Effective mass along ∇z from the ground state's density, in a hexagonal lattice with space group P6₃/mmc

In the infinite continuum, H = −∇² + (∇²√ρ)/√ρ has ground state √ρ, where

ρ = 1 + 0.2 C₁ − 0.5 C₂ + 0.25 C₃
C₁ = cos x + cos y + cos(x − y)
C₂ = cos 2z
C₃ = [sin x − sin y − sin(x − y)] sin z

The coordinates are the phases of the reciprocal basis vectors, in which ∇² = ∂x² + ∂x∂y + ∂y² + 0.25∂z². For small k along ∇z the lowest band is φ|k|². Bound φ = m/m*, which is also a mean-field condensate's superfluid fraction at this density.

Bounds are rounded outwards (lower ones down, upper ones up). Percentages come from the printed numbers.

For periodic u, the state √ρ exp(iκ(z + u)) has energy κ²J, where J = ⟨ρ|∇(z + u)|²⟩ is a mean over the cell. The best u is exact to order κ², so φ = min J/0.25. Subdividing the cell proves 0.09 ≤ ρ ≤ 2.11, so φ ≥ 0.09. By Cauchy–Schwarz, any conserved current also gives a lower bound. A uniform one gives φ ≥ 1/⟨1/ρ⟩ ≥ 0.70, and straight streamlines (Leggett) the mean of each line's harmonic mean, φ ≥ 0.82. At fixed z, ρ averages to 1 − 0.5 cos 2z, so the best u(z) gives the harmonic mean of that, φ ≤ 0.87.

Any u has a residual r = ∇·ρ∇(z + u), and correcting it would lower J by exactly ⟨r (−∇·ρ∇)⁻¹ r⟩. Replacing ρ there by its extremes puts the minimum between J − R/0.09 and J − R/2.11, where R = ⟨r (−∇²)⁻¹ r⟩. These eight waves are needed, with −∇²f = tf:

wave | t | mean square
f₁ = sin 2z | 1 | 1/2
f₂ = [sin x − sin y − sin(x − y)] cos z | 1.25 | 3/4
f₃ = [cos x + cos y + cos(x − y)] sin 2z | 2 | 3/4
f₄ = [sin x − sin y − sin(x − y)] cos 3z | 3.25 | 3/4
f₅ = [cos(2x − y) + cos(x − 2y) + cos(x + y)] sin 2z | 4 | 3/4
f₆ = sin 4z | 4 | 1/2
f₇ = [sin 2x − sin 2y − sin(2x − 2y)] cos z | 4.25 | 3/4
f₈ = [cos 2x + cos 2y + cos(2x − 2y)] sin 2z | 5 | 3/4

∇z·∇C₁ = 0, ∇z·∇C₂ = −0.5 f₁ and ∇z·∇C₃ = 0.25 f₂. So u = 0 has r = 0.25 f₁ + 0.0625 f₂ and R = 0.25²×(1/2)/1 + 0.0625²×(3/4)/1.25 ≈ 0.03359, giving −0.50 ≤ φ ≤ 0.94, which gains nothing from below. Next vary u in f₁ and f₂.

−∇·(C₁∇f₁) = f₃
−∇·(C₂∇f₁) = f₆
−∇·(C₃∇f₁) = (1/4) f₂ − (3/4) f₄
−∇·(C₁∇f₂) = −(3/4) f₂ + (9/8) f₇
−∇·(C₂∇f₂) = (3/8) f₂ + (7/8) f₄
−∇·(C₃∇f₂) = (3/8) f₁ − (1/2) f₃ + f₅ − (5/8) f₈

With coefficients c₁ and c₂, J = 0.25 − 0.25 c₁ − 0.09375 c₂ + 0.5 c₁² + 0.09375 c₁c₂ + 0.684375 c₂². Near its minimum, u = 0.25 f₁ + 0.05 f₂ has J ≈ 0.217 and
r = −0.0046875 f₁ + 0.00125 f₂ − 0.04375 f₃ + 0.06875 f₄ − 0.0125 f₅ + 0.125 f₆ − 0.01125 f₇ + 0.0078125 f₈.
Then R ≈ 0.00383 (its largest parts being 51% from f₆, 28% from f₄ and 19% from f₃), so 0.69 ≤ φ ≤ 0.87. The best u has the symmetry of ∇z·∇ρ, and all such waves up to a cutoff give:

symmetrized waves in u | J/0.25 ≤ | φ ≥ | φ ≤ | width/(1 − φ) | time
2 with t ≤ 1.25 | 0.87 | 0.70 | 0.87 | 112% | 1 ms
6 with t ≤ 4 | 0.852 | 0.824 | 0.851 | 18% | 1 ms
15 with t ≤ 8 | 0.8491 | 0.8416 | 0.8487 | 4.7% | 1 ms
33 with t ≤ 15.25 | 0.8481 | 0.8469 | 0.8481 | 0.79% | 6 ms
74 with t ≤ 27.25 | 0.84794 | 0.84775 | 0.84793 | 0.12% | 2 ms
163 with t ≤ 48.25 | 0.847908 | 0.847897 | 0.847908 | 0.0072% | 8 ms
360 with t ≤ 83.25 | 0.84790602 | 0.84790569 | 0.84790600 | 0.00020% | 23 ms

So 1.17937601 ≤ m*/m ≤ 1.17937645. Second order in ρ − 1 gives 1 − 0.03359/0.25, which is provably too high, by about 12% of 1 − φ. Along ∇x, φ lies in [0.946, 0.947], so that direction is lighter.

Changing the modulation gives:

ρ | second order | certified φ
1 + 0.1 C₁ − 0.25 C₂ + 0.125 C₃ | 0.966 | [0.965, 0.966]
1 − 0.5 C₂ + 0.25 C₃ | 0.866 | [0.856, 0.857]
1 + 0.2 C₁ + 0.25 C₃ | 0.991 | [0.988, 0.989]
1 + 0.2 C₁ − 0.5 C₂ | 0.875 | [0.860, 0.861]